A pseudospin-9/2 Bose gas with collision energies 0, 1, 5, 3, 3: bounds for all particle numbers

N bosons share the 10 states of a pseudospin f = 9/2, such as the lowest Landau level of a sphere with 9 vortices. With n_F the number of pairs of total spin F = 1, 3, 5, 7, 9,
H = n₃ + 5 n₅ + 3 n₇ + 3 n₉.
Bound the ground-state energy E_N for every N, and the energy per pair e = lim 2E_N/N².

Bounds are rounded outwards (lower ones down, upper ones up).

The energy per pair is linear in the fractions x_F of pairs with each F, and any condensate bounds it from above. In one Zeeman state the x_F are squared Clebsch–Gordan coefficients, and the energies are about 3 for |9/2⟩, 3 for |7/2⟩, 3.646 for |5/2⟩, 2.893 for |3/2⟩ and 2.573 for |1/2⟩. The lowest has x = (5/33, 20/143, 2/13, 1400/7293, 882/2431). Among all superpositions of two Zeeman states, the following have the two lowest interior minima. The state √p |9/2⟩ + √(1 − p) |−9/2⟩ has 3 p² + 3 (1 − p)² + (1272/715) p(1 − p), which is 2781/1430 ≤ 1.945 at p = 1/2. The state √p |3/2⟩ + √(1 − p) |−1/2⟩ has (1241/429) p² + (368/143) (1 − p)² + (8122/2145) p(1 − p), which is at most 2.298 at p = 0.405. A search over all 10 amplitudes finds nothing below the best of these, so e ≤ 1.945, with x ≈ (0.245, 0.206, 0.046, 0.003, 0.500).

For k = 1, …, 9, the rank-k multipole's square, N + 2 Σ R_k(F) n_F with the 6j symbol R_k(F) = 10{9/2 9/2 F; 9/2 9/2 k}, isn't negative. So G_k = Σ R_k(F) x_F ≥ −1/(N − 1), which tends to 0. Minimizing over the x_F under such conditions bounds e from below. Start from e ≥ 0 at x₁ = 1, and each time impose the violated one that gains most. Bounds come from the unrounded minima.
1. G₁ = (−95 x₁ − 75 x₃ − 39 x₅ + 13 x₇ + 81 x₉)/99 is −95/99 there. Imposing G₁ ≥ 0 gives e ≥ 1.619, at x₁ = 81/176 and x₉ = 95/176. In its place, G₃ (which was −0.76) would give 0.891, G₈ (which was −0.45) would give 0.481 and G₅ (which was −0.39) would give 0.466.
2. G₃ = (−4550 x₁ + 555 x₃ + 2709 x₅ − 1568 x₇ + 1764 x₉)/6006 is −0.190 there. Imposing G₃ ≥ 0 gives e ≥ 1.790, at x₁ ≈ 0.2295, x₃ ≈ 0.2603 and x₉ ≈ 0.5102. In its place, G₈ (which was −0.21) would give 1.773 and G₅ (which was −0.16) would give 1.750.
3. G₇ = (5746 x₁ − 11424 x₃ + 19176 x₅ + 4603 x₇ + 81 x₉)/43758 is −0.0369 there. Imposing G₇ ≥ 0 gives e ≥ 1.940, at x₁ ≈ 0.24700, x₃ ≈ 0.20513, x₅ ≈ 0.04607 and x₉ ≈ 0.50180. In its place, G₆ (which was −0.0084) would give 1.844.
4. G₅ = (−338 x₁ + 387 x₃ − 339 x₅ + 376 x₇ + 36 x₉)/858 is −0.00193 there. Imposing G₅ ≥ 0 gives e ≥ 1.944, at x₁ ≈ 0.245, x₃ ≈ 0.206, x₅ ≈ 0.046, x₇ ≈ 0.003 and x₉ ≈ 0.500. In its place, G₈ (which was −0.00080) would give 1.943.
All 9 now hold. As Σ x_F = 1,
x₃ + 5 x₅ + 3 x₇ + 3 x₉ = 2781/1430 + (239/650) G₁ + (56/25) G₃ + (34/5) G₇ + 2 G₅,
so for every N, (2781/1430) N(N − 1) − (1483/130) N ≤ 2E_N ≤ (2781/1430) N(N − 1).

The two sides meet: e = 2781/1430, against a mean of 164/55 over all pair states. So the condensate √(1/2) |9/2⟩ + √(1/2) |−9/2⟩ is a global minimum, and any other also has G₁ = G₃ = G₅ = G₇ = 0. Unrounded, the best condensate has, for k ≤ 8, G₁ = 0, G₂ ≈ 0.55, G₃ = 0, G₄ ≈ 0.13, G₅ = 0, G₆ ≈ 0.010, G₇ = 0, G₈ ≈ 0.00021.

At finite N, the bounds on E_N are:
N | ≥ (same certificate) | ≥ (linear program at this N) | ≤ (diagonalization) | ≤ (condensate)
5 | −9.1 | 12.7 | 14.8 | 19.5
6 | −5.1 | 20.6 | 22.4 | 29.2
8 | 8.8 | 41.9 | 45.0 | 54.5
9 | 18.6 | 55.2 | 60.5 | 70.1
12 | 59.9 | 105.8 | 114.1 | 128.4